Two biased qubits with antisymmetric exchange, and one mode with transverse coupling

With Pauli matrices X, Y, Z and an untruncated oscillator a, in units of a's quantum,
H = 0.25(X₁ + X₂) + 0.5(Z₁ + Z₂) + 0.25(X₁Z₂ − Z₁X₂) + a†a + 0.6(X₁ + X₂)(a + a†).
Bound the ground energy E from below, by sums of squares and by constraints on the ground state's moments.

Bounds are rounded outwards (lower ones down, upper ones up). Gaps and percentages come from the printed numbers, unless stated otherwise.

H is real. A Ritz state with up to 16 quanta gives E ≤ −2.14860835, which is S ≈ 0.924 below the uncoupled level at −1.225. Dropping the square A†A with A = 0.6(X₁ + X₂) + a leaves −0.72 + 0.25(X₁ + X₂) + 0.5(Z₁ + Z₂) − 0.72X₁X₂ + 0.25(X₁Z₂ − Z₁X₂), so E ≥ −2.2837, a gap of 0.15 S.

Any other squares A†A may be dropped too, if what remains acts on the qubits alone. Letting A combine a, a† and qubit operators of the same symmetry gives −2.1596, closing 92% of that gap. Further terms in A, the best pair first, with the runners-up in brackets:
X₁a and X₁a†: −2.14889, 99.8% closed (in their place, the pair with X₁X₂a would reach about −2.14936 and that with X₂a −2.15491).

Pruned and rounded, such a certificate is H = R + Σ Qᵢⱼvᵢ†vⱼ, with Q positive semidefinite and given by its lower triangle:
v = (1, X₁, Z₁, X₂, iY₂, X₁X₂, Z₁Z₂, a, a†, X₁a, X₁a†),
Q = [0.513; −0.026, 0.27; 0.208, 0.103, 0.139; −0.015, −0.056, −0.082, 0.565; −0.037, 0.077, 0.025, −0.104, 0.04; 0.064, 0.154, 0.095, −0.092, 0.053, 0.141; −0.04, −0.034, −0.034, 0.032, −0.011, −0.029, 0.01; −0.276, 0.199, −0.081, 0.455, −0.005, 0.036, 0.017, 0.709; 0.17, 0.017, 0.081, −0.015, −0.005, 0.032, −0.017, −0.08, 0.061; 0.204, 0.046, 0.104, −0.03, 0.008, 0.101, −0.024, −0.067, 0.067, 0.146; 0.18, 0.06, 0.104, −0.038, 0.008, 0.059, −0.024, −0.067, 0.067, 0.08, 0.084].
Expanding reproduces H's terms with oscillators, for example:
X₁a: 0.204 + 0.18 + 0.199 + 0.017 = 0.6
X₂a: 0.455 − 0.015 + 0.101 + 0.059 = 0.6
a†a: 0.709 + 0.061 + 0.146 + 0.084 = 1
a: −0.276 + 0.17 + 0.046 + 0.06 = 0
iY₁a: 0.104 − 0.104 = 0
Z₁a: −0.081 + 0.081 = 0
iY₂a: 0.005 − 0.005 = 0
X₁X₂a: −0.03 − 0.038 + 0.036 + 0.032 = 0
iX₁Y₂a: −0.008 + 0.008 = 0
iY₁Z₂a: −0.024 + 0.024 = 0
What remains is R = −1.823 + 0.352X₁ + 0.084Z₁ − 0.028X₂ + 0.36Z₂ − 0.016X₁X₂ + 0.356X₁Z₂ − 0.058Y₁Y₂ − 0.064Z₁X₂ + 0.08Z₁Z₂, whose lowest eigenvalue gives E ≥ −2.192. This short version closes 68% of the first gap.

Allowing every A that is linear in the oscillator is the same as minimizing ⟨H⟩ over moments of degree 2 with all ⟨A†A⟩ ≥ 0, and gives −2.148639. An eigenstate also has ⟨[H, O]⟩ = 0, which that optimum violates. Of the most violated cases, these four gain most, with shares from unrounded bounds:
[H, Z₁Z₂a] = −0.6i(Y₁Z₂ + Z₁Y₂) − 0.5i(Y₁a − Y₂a) − 0.5i(Y₁Z₂a + Z₁Y₂a) − Z₁Z₂a − 1.2i(Y₁Z₂a² + Y₁Z₂a†a + Z₁Y₂a² + Z₁Y₂a†a) has the mean 0.0019. Imposed alone, it closes 1.7% of what is left.
[H, Y₁Y₂a] = 0.6i(Y₁Z₂ + Z₁Y₂) − i(X₁Y₂a + Y₁X₂a) − Y₁Y₂a + 0.5i(Y₁Z₂a + Z₁Y₂a) + 1.2i(Y₁Z₂a² + Y₁Z₂a†a + Z₁Y₂a² + Z₁Y₂a†a) has the mean −0.0018. Imposed alone, it closes 1.5% of what is left.
[H, Z₁a] = −0.6iY₁ − 0.6Z₁X₂ − 0.5iY₁a − Z₁a − 0.5iY₁Z₂a − 1.2i(Y₁a² + Y₁a†a) has the mean 8.4e-4. Imposed alone, it closes under 1% of what is left.
[H, Z₁X₂a] = −0.6Z₁ − 0.6iY₁X₂ − 0.5iY₁X₂a − Z₁X₂a + iZ₁Y₂a − 1.2i(Y₁X₂a² + Y₁X₂a†a) has the mean −7.8e-4. Imposed alone, it closes under 1% of what is left.
A ground state has ⟨O†[H, O]⟩ ≥ 0 as well, since O cannot lower its energy. One case limits the fourth moment:
O = a²: ⟨1.2(X₁a†²a + X₂a†²a) + 2a†²a²⟩ ≤ 0.

In the table O runs over the products whose commutator fits the degree, and ⟨Oᵢ†[H, Oⱼ]⟩ is a positive matrix.
constraints | moments | lower bound | gap/S | time
degree 2: squares | 51 | −2.148639 | 3.3e-5 | 20 ms
and [H, O] | 51 | −2.1486145 | 6.7e-6 | 20 ms
and O†[H, O] | 51 | −2.1486135 | 5.6e-6 | 60 ms
degree 4: squares alone | 125 | −2.148638 | 3.2e-5 | 50 ms
and O†[H, O] for O = a² | 125 | −2.1486155 | 7.7e-6 | 60 ms
and [H, O] | 125 | −2.1486112 | 3.1e-6 | 50 ms
and O†[H, O] | 125 | −2.14860848* | 1.4e-7 | 0.3 s
*Proved, but the solver was too inaccurate to tell whether these constraints give more.
Squares of degree 4 alone gain nothing beyond numerical accuracy, as their quartic terms cannot cancel. The solver's residuals are bounded with the ground state's ‖aᵏψ‖ ≤ 1.2ᵏ, which follows from taking those powers for O. Maximizing ⟨H⟩ under the last row's constraints gives E ≤ −2.1486082 with no trial state.

With ⟨H⟩ held below the Ritz bound, the sixth row encloses these moments of the equal mixture of ground states:
moment | first row's optimum (uncertified) | proved
⟨X₁⟩ | −0.856 | [−0.8558, −0.8557]
⟨Z₁⟩ | −0.481 | [−0.4815, −0.4814]
⟨X₂⟩ | −0.977 | [−0.9771, −0.9770]
⟨Z₂⟩ | −0.185 | [−0.1855, −0.1854]
⟨X₁Z₂⟩ | 0.129 | [0.1292, 0.1293]
⟨Z₁X₂⟩ | 0.463 | [0.4626, 0.4628]
⟨X₁a⟩ | −0.994 | [−0.9942, −0.9941]
⟨X₂a⟩ | −1.087 | [−1.0873, −1.0871]
⟨a²⟩ | 1.249 | [1.2488, 1.2489]